Weighted clusters for the spin-1 bilinear-biquadratic model on the checkerboard lattice, J = (0.6, 1), b = 0.2

Spins 1 sit on the infinite checkerboard lattice (a square lattice with both diagonals in every other square). Its 2D cell has two sites (A1, A2), and A2(1,0) is A2 shifted by (1,0) cells. Each cell's six bonds form two symmetry classes:
class 1, J₁ = 0.6: A1–A2, A1–A2(1,0), A1–A2(0,1), A1–A2(1,1) (making a connected net)
class 2, J₂ = 1: A1–A1(0,1), A2–A2(1,0) (making chains)
H = Σ J [Sᵢ·Sⱼ + b (Sᵢ·Sⱼ)²] counts each bond once, with b = 0.2 and ħ = 1. Bound the ground-state energy per site, e.

Bounds are rounded outwards (lower ones down, upper ones up), and a tiny safety margin can shift even round values. Gaps and percentages come from the printed numbers.

Let c₁, c₂ be the means of ⟨S·S⟩ over each class and q₁, q₂ those of ⟨(S·S)²⟩ over each class. Then e = 1.2 c₁ + c₂ + 0.24 q₁ + 0.2 q₂. One bond has S·S = −2, −1, 1 at total spin 0, 1, 2, with levels −0.72, −0.48, 0.72 in class 1; −1.2, −0.8, 1.2 in class 2. Term by term, e ≥ −2 × 0.72 − 1.2 = −2.6400.

Any state bounds e from above. These repeat a unit along the given cell vectors, perhaps with commuting or disjoint gates on top, so that interval arithmetic can evaluate them on the infinite lattice.
optimized unit | repeated by | e ≤
four unentangled spins | (1,1) (1,−1) | −0.3033
two 10-site clusters | (3,−1) (1,3) | −0.4765
one 8-site cluster joined by two 3-site and one 2-site gate | (2,0) (1,−2) | −0.6070

For Anderson's cluster bound, spread one cell's total couplings, 2.4 for c₁, 2 for c₂, 0.48 for q₁ and 0.4 for q₂, over the matching terms in a cluster, to make an operator W. Averaged over its symmetry copies, ⟨W⟩ = 2e in the ground state, so e ≥ λ/2 for its lowest eigenvalue λ. The weights can be tuned, and other terms added with weights that cancel over equivalent places, since neither changes that average. These are six of 38 clusters tried with tuned weights, each the best trade-off of bound and simplicity in its size range, except V, picked as a weaker contrast:
I, a tetrahedron: A1, A2, A1(0,−1), A2(1,0)
II, a tetrahedron with one of its twelve neighbours: A1, A2, A1(0,−1), A2(1,0), A2(−1,0)
III, A1 with its six neighbours: A1, A1(0,1), A1(0,−1), A2, A2(1,0), A2(0,1), A2(1,1)
IV, a triangle with four of its ten neighbours and one further site: A1, A2, A1(0,−1), A2(1,0), A2(−1,0), A2(2,0), A1(−1,0), A1(−1,−1)
V, a tetrahedron with four of its twelve neighbours: A1, A2, A1(0,−1), A2(1,0), A1(0,1), A2(−1,0), A1(0,−2), A2(2,0)
VI, a class-2 bond with its eight neighbours: A1, A1(0,1), A2(0,1), A2(1,1), A1(0,−1), A1(0,2), A2, A2(1,0), A2(0,2), A2(1,2)

The table has certified lower bounds on e, with the number of free weights in brackets. The gap is from a row's best bound to the best trial state's energy, relative to 1.1937, that state's depth below the infinite-temperature energy 44/75.
cluster | sites | bonds by class | equal weights | tuned weights | added pair terms | added four-site terms | gap | seconds
I | 4 | 4+2 | −0.9201 | none free | none free | none free | 26% | <0.1
II | 5 | 4+3 | −0.9026 | −0.7980 (6) | none free | none free | 16% | 0.1
III | 7 | 8+4 | −0.8237 | −0.7361 (4) | none free | none free | 11% | 0.4
IV | 8 | 8+5 | −0.8051 | −0.7267 (14) | −0.7254 (20) | −0.7211 (54) | 9.6% | 6
V | 8 | 4+6 | −1.2093 | −0.7691 (2) | none free | none free | 14% | 0.5
VI | 10 | 12+6 | −0.7961 | −0.7178 (10) | −0.7171 (12) | not run | 9.2% | 16
On VI, tuned weights close 41% of the gap from −0.7961 and added pair terms 0.37%. The 7 sites of III beat the 8 of V by 0.033.

Number the sites of VI from 1 to 10. Each row's terms share its weight evenly.
for | terms | equal weight | mean in a ground state of that W | tuned weight
c₁ | 1–3, 1–4, 2–3, 2–4 | 0.8 | −0.010 | 1.234
c₁ | 1–7, 1–8, 2–9, 2–10 | 0.8 | −0.029 | 0.766
c₁ | 5–7, 5–8, 6–9, 6–10 | 0.8 | −0.035 | 0.4
c₂ | 1–2 | 1/3 | −1.317 | 0.786
c₂ | 1–5, 2–6 | 2/3 | −1.550 | 0.956
c₂ | 3–4 | 1/3 | −1.974 | 0.114
c₂ | 7–8, 9–10 | 2/3 | −1.926 | 0.144
q₁ | 1–3, 1–4, 2–3, 2–4 | 0.16 | 1.240 | 0.176
q₁ | 1–7, 1–8, 2–9, 2–10 | 0.16 | 1.202 | 0.283
q₁ | 5–7, 5–8, 6–9, 6–10 | 0.16 | 1.145 | 0.021
q₂ | 1–2 | 1/15 | 2.218 | 0.145
q₂ | 1–5, 2–6 | 2/15 | 2.782 | 0.211
q₂ | 3–4 | 1/15 | 3.974 | 0.018
q₂ | 7–8, 9–10 | 2/15 | 3.926 | 0.026
Equal weights let c₂ be −1.974 on 3–4 but −1.317 on the equivalent 1–2. Tuning gives these two terms the weights 0.11 and 0.79, and both means become −1.330 in a mixture of the tuned W's lowest states. For total Sᶻ = 0, 1, 2, 3, 4, W's lowest levels are −1.4360, −1.4352, −1.4347, −1.4347, −1.4078, and no other sector goes below the least of them. With these rounded weights, interval Cholesky factorization proves W ≥ −1.4360, so e ≥ −0.7180. The table's −0.7178 comes from a separate certificate, with the weights tuned to seven decimals.

That optimum still tells apart operators that the lattice makes equivalent. Added terms equalize the set below, the best of up to four tried, using one of the two further free weights.
added terms | mean beforehand | weight
(S·S)² on 1–9, 1–10, 2–7, 2–8 | 1.192 | 0.0759
(S·S)² on 3–5, 3–6, 4–5, 4–6 | 1.157 | −0.0759
The 14 earlier weights are now 1.2836, 0.7242, 0.3922, 0.7972, 0.9435, 0.114, 0.1453, 0.2076, 0.2685, 0.0039, 0.1511, 0.2045, 0.0189, 0.0255. With this rounding, W ≥ −1.4342, so e ≥ −0.7171, a gain of 0.0009.

So −0.7171 ≤ e ≤ −0.6070, which is 0.3037 to 0.4138 below the unentangled state's −0.3033. Diagonalizing 10 sites with periods (2,−1) (1,2) gives an uncertified −0.6621.
uncertified mean | optimum of cluster VI | best trial state | difference × coefficient in e
c₁ | −0.1127 | −0.0103 | 0.1229
c₂ | −1.3302 | −1.3300 | 0.0002
q₁ | 1.3068 | 1.3285 | 0.0052
q₂ | 2.1743 | 2.0827 | −0.0183
The last column adds up to 0.1100, which differs from cluster VI's gap of 0.1101 owing to rounding.

Retuning cluster IV, without added terms, at other values of b gives these bounds, beside its uncertified means:
b | e ≥ | c₁ | c₂ | q₁ | q₂
−0.4 | −3.3234 | −0.06 | −1.38 | 1.58 | 2.79
−0.2 | −2.4043 | −0.06 | −1.44 | 1.47 | 2.73
0 | −1.5297 | −0.06 | −1.46 | 1.37 | 2.60
0.4 | −0.0597 | −0.24 | −0.97 | 1.29 | 1.47
0.6 | 0.5098 | −0.28 | −0.79 | 1.24 | 1.24
1 | 1.5671 | −0.31 | −0.66 | 1.23 | 1.11
Used as a trial state at another b, the original ground state has energy e + (1.2 q₁ + q₂)(b − 0.2), which can't be below that row's bound. Since e ≤ −0.6070, b = 0.6 gives 1.2 q₁ + q₂ ≥ (0.5098 + 0.6070)/0.4 ≥ 2.792 and b = −0.2 gives 1.2 q₁ + q₂ ≤ (−2.4043 + 0.6070)/(−0.4) ≤ 4.494.